Entropy of multiple bonds with restricted valence on the square lattice

Each edge of the infinite square lattice has a bond order from 0 to 2, and the four orders at a vertex must sum to 5 or 8. All such assignments have weight 1. Bound κ = lim Z^(1/N), where Z sums these weights on a rectangle of N vertices, with the outgoing edges free. The entropy per vertex is ln κ.

Bounds are rounded outwards (lower ones down, upper ones up). Gaps and percentages come from the printed numbers.

Let λₙ and μₙ be the growth factors of Z per row on an open strip and on a cylinder, with rows of n vertices. Building Z column by column instead uses a matrix S that is symmetric, because the weights are mirror symmetric. Rayleigh's principle for S, with half of a strip as trial vector, gives κ^(n−m) ≥ λₙ/λₘ for even m < n, and tr Sⁿ gives κⁿ ≤ μₙ for even n (Calkin–Wilf).

Each growth factor is the top eigenvalue of a transfer matrix T, in which a row stands for the n edges that lead to the next. Rows equivalent under spatial symmetry form one class. Entry (i, j) sums the weights of all rows of class j that can follow one of class i. Rows that are forbidden, or that nothing can follow, are left out.

With no vertices a row is one free edge, so λ₀ = 3.
Strip of 1, on 0, 1, 2: T = [0 1 2; 1 2 3; 2 3 3] has the characteristic factor x³ − 5x² − 8x − 1, so λ₁ ≈ 6.2959.
Strip of 2, on 00, 01, 02, 11, 12, 22: T = [0 0 0 1 2 2; 0 1 1 1 3 2; 0 1 2 1 3 2; 1 2 2 2 4 3; 1 3 3 2 5 3; 2 4 4 3 6 3] maps (8, 11, 12, 18, 21, 26) to (112, 156, 168, 252, 296, 366), so 112/8 ≤ λ₂ ≤ 156/11. Numerically, λ₂ ≈ 14.073.
Cylinder of 2, joined both ways round, on 00, 01, 02, 11, 12, 22: T = [0 0 0 1 0 2; 0 1 0 0 2 0; 0 0 2 0 1 0; 1 0 0 2 0 3; 0 2 1 0 3 0; 2 0 0 3 0 3] has the characteristic factor x³ − 5x² − 8x − 1, so μ₂ ≈ 6.2959.
Strip of 3, on 000, 001, 002, 010, 011, 012, 020, 021, 022, 101, 102, 111, 112, 121, 122, 202, 212, 222: T = [0 0 0 0 0 0 0 0 0 0 0 1 2 0 2 0 1 2; 0 0 0 0 1 1 0 0 1 0 0 1 2 1 3 0 1 2; 0 0 0 0 1 1 0 1 2 0 0 1 2 1 3 0 1 2; 0 0 0 0 0 0 0 0 0 1 2 0 2 0 0 1 2 1; 0 1 1 0 0 1 0 0 0 1 2 1 3 0 2 1 2 2; 0 1 1 0 1 2 0 0 1 1 2 1 3 1 3 1 2 2; 0 0 0 0 0 0 0 0 0 0 2 0 0 1 2 2 1 1; 0 0 1 0 0 0 0 1 1 1 3 0 2 1 2 2 2 2; 0 1 2 0 0 1 0 1 1 1 3 1 3 1 3 2 2 2; 0 0 0 1 2 2 0 2 2 0 0 1 2 2 4 0 1 2; 0 0 0 1 2 2 1 3 3 0 0 1 2 2 4 0 1 2; 1 2 2 0 2 2 0 0 2 1 2 2 4 1 4 1 2 3; 1 2 2 1 3 3 0 2 3 1 2 2 4 2 5 1 2 3; 0 2 2 0 0 2 1 2 2 2 4 1 4 1 4 2 3 3; 1 3 3 0 2 3 1 2 3 2 4 2 5 2 5 2 3 3; 0 0 0 1 2 2 2 4 4 0 0 1 2 2 4 0 1 2; 1 2 2 2 4 4 1 4 4 1 2 2 4 3 6 1 2 3; 2 4 4 1 4 4 1 4 4 2 4 3 6 3 6 2 3 3] maps (12, 17, 19, 11, 20, 25, 11, 21, 27, 24, 26, 34, 41, 38, 48, 28, 48, 59) to (378, 536, 584, 341, 632, 790, 349, 655, 839, 747, 806, 1067, 1278, 1186, 1487, 865, 1500, 1841), so 584/19 ≤ λ₃ ≤ 349/11. Numerically, λ₃ ≈ 31.171.
Cylinder of 3, on 000, 001, 002, 011, 012, 022, 111, 112, 122, 222: T = [0 0 0 0 0 0 1 0 3 0; 0 0 0 1 0 1 0 2 0 1; 0 0 0 0 2 0 0 1 1 1; 0 1 0 0 2 0 1 0 3 0; 0 0 1 1 1 1 0 2 1 1; 0 1 0 0 2 2 1 0 3 0; 1 0 0 3 0 3 0 3 0 1; 0 2 1 0 4 0 1 1 3 1; 1 0 1 3 2 3 0 3 2 1; 0 3 3 0 6 0 1 3 3 1] maps (15, 16, 17, 21, 24, 26, 30, 37, 44, 53) to (162, 174, 182, 226, 259, 278, 320, 397, 473, 569), so 320/30 ≤ μ₃ ≤ 174/16. Numerically, μ₃ ≈ 10.746.

Each eigenvalue lies between a Rayleigh quotient and the largest ratio (Tv)ᵢ/vᵢ of a positive vector (Collatz–Wielandt), and what follows uses those enclosures unrounded, or the exact values. The table skips some odd n, takes the best m, and gives the least gap so far in ln κ over the entropy, Δ ≈ 0.797 per vertex.
n | m | κ ≥ | κ ≤ | gap/Δ | time
1 | 0 | 2.0986 | – | – | <0.01 s
2 | 0 | 2.1658 | 2.5092 | 18% | <0.01 s
3 | 2 | 2.2149 | – | 16% | <0.01 s
4 | 2 | 2.2168 | 2.2455 | 1.6% | <0.01 s
5 | 4 | 2.2181 | – | 1.5% | <0.01 s
6 | 4 | 2.2181 | 2.2220 | 0.22% | 0.01 s
8 | 6 | 2.21823 | 2.21889 | 0.037% | 0.1 s
10 | 8 | 2.21823 | 2.21837 | 0.0079% | 1 s
12 | 10 | 2.218238 | 2.218267 | 0.0016% | 15 s

Parity matters here: λ₂/λ₁ = 2.235 exceeds κ and μ₃^(1/3) = 2.207 is below κ. In ln κ, the row n = 4 lies 0.081% of Δ below the best lower bound and 1.5% above the best upper one, whereas the naive λ₄^(1/4) = 2.884 lies 33% above the upper.

Altogether 0.796713 ≤ ln κ ≤ 0.796727. Averaging each vertex weight independently, like Pauling, gives κ ≈ 9 × 17/81 = 1.8889, whose logarithm lies 20% of Δ below the lower bound.